Squares of differential operators for a quartic dispersion

(a) On the line, with p = −i d/dx, let H = p⁴ + px²p − 4p² + x⁴ + x². Enclose E₀, the infimum of ⟨H⟩.
(b) As in (a), with H = p⁴ + px²p − 4p² + x⁴ + 2x².
(c) As in (a), with H = p⁴ + px²p − 4p² + x⁴ + 4x².

Bounds are rounded outwards (lower ones down, upper ones up). Gaps and percentages come from the rounded numbers as printed.

(a) H is real, so take ψ real. Products are reduced by parts: ∫fψψ′ = −½∫f′ψ², ∫fψ′ψ″ = −½∫f′ψ′² and ∫fψψ″ = ∫(½f″ψ² − fψ′²).

The squares
  ‖ψ″ − (1/2)x²ψ + (17/8)ψ‖² = ⟨p⁴ + px²p − (17/4)p² + (1/4)x⁴ − (17/8)x² + 225/64⟩
  (3/4)‖x²ψ − (1/12)ψ‖² = ⟨(3/4)x⁴ − (1/8)x² + 1/192⟩
  (1/4)‖ψ′ + (7/2)xψ‖² = ⟨(1/4)p² + (49/16)x² − 7/8⟩
  (3/16)‖xψ‖² = ⟨(3/16)x²⟩
add up to ⟨H + 127/48⟩, so E₀ ≥ −127/48 > −2.646.

Mixing xψ′ into the squares does better:
  ‖ψ″ + x²ψ + (69/40)xψ′ + (63/40)ψ‖² = ⟨p⁴ + (1561/1600)px²p − (39/8)p² + x⁴ − (81/40)x² + 1411/800⟩
  (39/1600)‖xψ′ − (9/13)ψ‖² = ⟨(39/1600)px²p + 297/10400⟩
  (7/8)‖ψ′ + (13/7)xψ‖² = ⟨(7/8)p² + (169/56)x² − 13/8⟩
  (1/140)‖xψ‖² = ⟨(1/140)x²⟩
These add up to ⟨H + 87/520⟩, so E₀ ≥ −87/520 > −0.168.

The state e^(−3x²/4) has ⟨p⁴⟩ = 27/16, ⟨px²p⟩ = 3/4, ⟨p²⟩ = 3/4, ⟨x⁴⟩ = 1/3 and ⟨x²⟩ = 1/3, so E₀ ≤ 27/16 + 3/4 − 3 + 1/3 + 1/3 = 5/48 < 0.105.

The state (1 − x²/4)e^(−x²/2) has ⟨p⁴⟩ = 131/68, ⟨px²p⟩ = 59/68, ⟨p²⟩ = 29/34, ⟨x⁴⟩ = 19/68 and ⟨x²⟩ = 31/102, so E₀ ≤ 131/68 + 59/68 − 58/17 + 19/68 + 31/102 = −7/204 < −0.034.

So −0.168 ≤ E₀ ≤ −0.034, a gap of 3.9% of the height above the least value of H's Weyl symbol (3.44). Numerically (uncertified) E₀ ≈ −0.0571. On the same scale the lower bounds −2.646 and −0.168 miss it by 75% and 3.2%, and the upper bounds 0.105 and −0.034 by 4.7% and 0.67%.

(b) The squares
  ‖ψ″ − (1/2)x²ψ + (13/6)ψ‖² = ⟨p⁴ + px²p − (13/3)p² + (1/4)x⁴ − (13/6)x² + 133/36⟩
  (3/4)‖x²ψ − (1/9)ψ‖² = ⟨(3/4)x⁴ − (1/6)x² + 1/108⟩
  (1/3)‖ψ′ + (7/2)xψ‖² = ⟨(1/3)p² + (49/12)x² − 7/6⟩
  (1/4)‖xψ‖² = ⟨(1/4)x²⟩
add up to ⟨H + 137/54⟩, so E₀ ≥ −137/54 > −2.538.

Mixing xψ′ into the squares does better:
  ‖ψ″ + x²ψ + (43/25)xψ′ + (41/25)ψ‖² = ⟨p⁴ + (599/625)px²p − 5p² + x⁴ − (47/25)x² + 1168/625⟩
  (26/625)‖xψ′ + (6/13)ψ‖² = ⟨(26/625)px²p − 84/8125⟩
  ‖ψ′ + (49/25)xψ‖² = ⟨p² + (2401/625)x² − 49/25⟩
  (24/625)‖xψ‖² = ⟨(24/625)x²⟩
These add up to ⟨H − 33/325⟩, so E₀ ≥ 33/325 > 0.101.

The state e^(−x²) has ⟨p⁴⟩ = 3, ⟨px²p⟩ = 3/4, ⟨p²⟩ = 1, ⟨x⁴⟩ = 3/16 and ⟨x²⟩ = 1/4, so E₀ ≤ 3 + 3/4 − 4 + 3/16 + 1/2 = 7/16 < 0.438.

The state (1 − x²/4)e^(−5x²/8) has ⟨p⁴⟩ = 13425/5312, ⟨px²p⟩ = 273/332, ⟨p²⟩ = 635/664, ⟨x⁴⟩ = 84/415 and ⟨x²⟩ = 22/83, so E₀ ≤ 13425/5312 + 273/332 − 635/166 + 84/415 + 44/83 = 6821/26560 < 0.257.

So 0.101 ≤ E₀ ≤ 0.257, a gap of 4.2% of the height above the least value of H's Weyl symbol (3.72). Numerically (uncertified) E₀ ≈ 0.2199. On the same scale the lower bounds −2.538 and 0.101 miss it by 74% and 3.2%, and the upper bounds 0.438 and 0.257 by 5.9% and 1.0%.

(c) The squares
  ‖ψ″ − (1/2)x²ψ + (11/5)ψ‖² = ⟨p⁴ + px²p − (22/5)p² + (1/4)x⁴ − (11/5)x² + 96/25⟩
  (3/4)‖x²ψ − (2/15)ψ‖² = ⟨(3/4)x⁴ − (1/5)x² + 1/75⟩
  (2/5)‖ψ′ + 4xψ‖² = ⟨(2/5)p² + (32/5)x² − 8/5⟩
add up to ⟨H + 169/75⟩, so E₀ ≥ −169/75 > −2.254.

Mixing xψ′ into the squares does better:
  ‖ψ″ + x²ψ + (43/25)xψ′ + (44/25)ψ‖² = ⟨p⁴ + (599/625)px²p − (131/25)p² + x⁴ − (41/25)x² + 1294/625⟩
  (26/625)‖xψ′ + (4/13)ψ‖² = ⟨(26/625)px²p − 72/8125⟩
  (31/25)‖ψ′ + (66/31)xψ‖² = ⟨(31/25)p² + (4356/775)x² − 66/25⟩
  (3/155)‖xψ‖² = ⟨(3/155)x²⟩
These add up to ⟨H − 188/325⟩, so E₀ ≥ 188/325 > 0.578.

The state e^(−x²) has ⟨p⁴⟩ = 3, ⟨px²p⟩ = 3/4, ⟨p²⟩ = 1, ⟨x⁴⟩ = 3/16 and ⟨x²⟩ = 1/4, so E₀ ≤ 3 + 3/4 − 4 + 3/16 + 1 = 15/16 < 0.938.

The state (1 − x²/4)e^(−5x²/8) has ⟨p⁴⟩ = 13425/5312, ⟨px²p⟩ = 273/332, ⟨p²⟩ = 635/664, ⟨x⁴⟩ = 84/415 and ⟨x²⟩ = 22/83, so E₀ ≤ 13425/5312 + 273/332 − 635/166 + 84/415 + 88/83 = 20901/26560 < 0.787.

So 0.578 ≤ E₀ ≤ 0.787, a gap of 4.9% of the height above the least value of H's Weyl symbol (4.24). Numerically (uncertified) E₀ ≈ 0.7444. On the same scale the lower bounds −2.254 and 0.578 miss it by 71% and 3.9%, and the upper bounds 0.938 and 0.787 by 4.6% and 1.0%.